Is there a gap in a dipole-conserving chain of thin-torus type?

Each site of an infinite chain has the states |0⟩, |1⟩, |2⟩, and H = Σhᵢ, where hᵢ acts on 3 consecutive sites as P₁ + P₂, with orthogonal projectors on
P₁: 2|020⟩ − |101⟩
P₂: the span of |011⟩, |012⟩, |021⟩, |022⟩, |102⟩, |110⟩, |111⟩, |112⟩, |120⟩, |121⟩, |122⟩, |201⟩, |202⟩, |210⟩, |211⟩, |212⟩, |220⟩, |221⟩, |222⟩
Bound Δ, the infimum of the positive spectrum over all finite defects and domain walls between zero-energy states.

All bounds are rounded outwards (lower ones down, upper ones up). The percentage width comes from the printed bounds, as does the percentage after “at least”, which is rounded down.

The moves conserve the count N(1) + 2N(2). Up to period 3, the repeating patterns on which no term acts are 0 and 001.

Upper bounds. H maps a finite defect in such patterns only to other shapes and positions of it, and any positive level among these is at least Δ. A search of thousands of defects for low levels gave these examples:
- …000 1002 000…, …000 10101 000… and …000 2001 000… form a closed class, which stays in place. On it 5H = [[4,−2,0], [−2,2,−2], [0,−2,4]]. Here there is 1 zero mode, and the next level is 4/5.
- …000 20002 000…, …000 101002 000…, …000 200101 000…, …000 1010101 000… and …000 1002001 000… form a closed class, which stays in place. On it 5H = [[8,−2,−2,0,0], [−2,5,0,−2,0], [−2,0,5,−2,0], [0,−2,−2,3,−2], [0,0,0,−2,4]]. Here there is 1 zero mode, and the next level is at most 0.7406, a root of 125x³ − 500x² + 615x − 232.
- …000 2001002 000… belongs to a closed class of 8 shapes, which stays in place. Here there is 1 zero mode, and the next level is at most 0.7133, a root of 125x³ − 475x² + 550x − 196.

On 4 sites, h₁+h₂ splits the strings on which it acts into connected classes:
0011 (and 9 more with this spectrum): 1
0020 0101 (and 1 more with this spectrum): [[4,−2], [−2,1]]/5, eigenvalues 0, 1
0110 (and 47 more with this spectrum): 2
0201 1011 (and 3 more with this spectrum): [[9,−2], [−2,6]]/5, eigenvalues 1, 2

On 5 sites, h₁+h₂+h₃ has these classes:
00011 (and 25 more with this spectrum): 1
00020 00101 (and 2 more with this spectrum): [[4,−2], [−2,1]]/5, eigenvalues 0, 1
00110 (and 28 more with this spectrum): 2
00201 01011 (and 3 more with this spectrum): [[9,−2], [−2,6]]/5, eigenvalues 1, 2
01020 01101 (and 1 more with this spectrum): [[9,−2], [−2,11]]/5, characteristic polynomial 5x² − 20x + 19, eigenvalues (10 − √5)/5, (10 + √5)/5
01102 (and 119 more with this spectrum): 3
02001 10020 10101: [[4,0,−2], [0,4,−2], [−2,−2,2]]/5, eigenvalues 0, 4/5, 6/5
02002 10102 (and 1 more with this spectrum): [[4,−2], [−2,6]]/5, characteristic polynomial 5x² − 10x + 4, eigenvalues (5 − √5)/5, (5 + √5)/5
02011 10111 (and 11 more with this spectrum): [[14,−2], [−2,11]]/5, eigenvalues 2, 3
02020 02101 10120: [[13,−2,−2], [−2,11,0], [−2,0,11]]/5, eigenvalues 9/5, 11/5, 3

A short certificate, checked exactly, is M = 0.5{h₁,h₂} + 0.5{h₂,h₃} + {h₁,h₃} + ΣᵢΣ_P aᵢ(P) Pᵢ ≥ 0, where h = ΣP:
projector | a₁, a₂, a₃ | 1 − Σa
P₁ | 0.34, 0.01, 0.33 | 0.32
P₂ | 0.62, −0.55, 0.61 | 0.32
The anticommutators have total weight 1 at each distance up to 2, as in H², and farther terms commute and have products ≥ 0. So the translates of M add up to at most H² − 0.32H, and Δ ≥ 0.32. On the tightest classes of connected states on which a term acts, M is
00011 (and 12 more with this spectrum): 61/100
00020 00101: [[132,−66], [−66,33]]/500, eigenvalues 0, 33/100
00110 (and 13 more with this spectrum): 53/50
00200 01010: [[4,−2], [−2,1]]/500, eigenvalues 0, 1/100
00201 01011 (and 1 more with this spectrum): [[709,−202], [−202,406]]/500, eigenvalues 61/100, 81/50
01020 01101: [[257,−466], [−466,868]]/500, characteristic polynomial 12500x² − 28125x + 296, eigenvalues 0.0106, 2.24
02000 10100: [[68,−34], [−34,17]]/250, eigenvalues 0, 17/50
02001 10020 10101: [[136,80,−108], [80,132,−106], [−108,−106,107]]/500, characteristic polynomial x(62500x² − 46875x + 4332), eigenvalues 0, 0.108, 0.642
02002 10102: [[136,−268], [−268,539]]/500, characteristic polynomial 12500x² − 16875x + 74, eigenvalues 0.00440, 1.35
02010 10110: [[261,−468], [−468,864]]/500, characteristic polynomial 12500x² − 28125x + 324, eigenvalues 0.0116, 2.24
02020 02101 10120: [[1433,−626,−628], [−626,868,80], [−628,80,864]]/500, eigenvalues 0.540, 1.57, 4.22
10200 11010 (and 1 more with this spectrum): [[714,−202], [−202,411]]/500, eigenvalues 31/50, 163/100
11000 (and 12 more with this spectrum): 31/50
20020 20101: [[132,−266], [−266,543]]/500, characteristic polynomial 12500x² − 16875x + 46, eigenvalues 0.00273, 1.35

Lower bounds. Let εₘ be the least nonzero level of m consecutive terms with open ends. Terms more than 2 apart commute, so their products are ≥ 0, and ‖h‖ ≤ 1. Squaring the block and adding its translates, as Knabe did, then gives Δ ≥ (mεₘ − 2²)/(m − 2), which no length below makes positive. More flexibly, a semidefinite program makes Σᵢⱼhᵢhⱼ/(m − |i − j|) − γΣhᵢ/m + Y⊗1 − 1⊗Y ≥ 0 on the block, where Y acts on the excited states of m − 1 terms, within each class of strings that they connect. Over all translates Y cancels and only distant products are missing, so H² ≥ γH and Δ ≥ γ.
m | largest matrix | εₘ ≥ | in the class of | unknowns in Y | γ | seconds
3 | 3 | 0.5527 | 02002 | 72 | 0.599 | 0.3
4 | 4 | 0.5527 | 002002 | 247 | 0.599 | 1
5 | 5 | 0.5527 | 0002002 | 807 | 0.657 | 5

What mattered at m = 5. Each version of that inequality is limited by a worst block state (uncertified), whose products at distance 0, 1, … add up to about the best γ, in units of its energy. With Y = 0 it has 25, ≈0, 50, ≈0, 25% of its energy on successive terms (averaged over degenerate states), whereas Y forces equal shares.
version | % of its energy in the leading parts of h | products by distance | γ
Y = 0 | P₁: 50, P₂: 50 | 1.000, ≈0, −0.745, ≈0, ≈0 | 0.254
no products beyond distance 2 | P₁: 100 | 1.000, ≈0, −0.400 | 0.599
full | P₁: 100 | 1.000, ≈0, −0.348, ≈0, 0.006 | 0.657

So 0.657 ≤ Δ ≤ 0.7133, a width of 7.9% of the upper bound. The level ε₅ ≤ 0.5528, with 25, ≈0, 50, ≈0, 25% of its energy on successive terms (averaged over its degenerate states), lies at least 15% below Δ: the ends put it inside the bulk gap.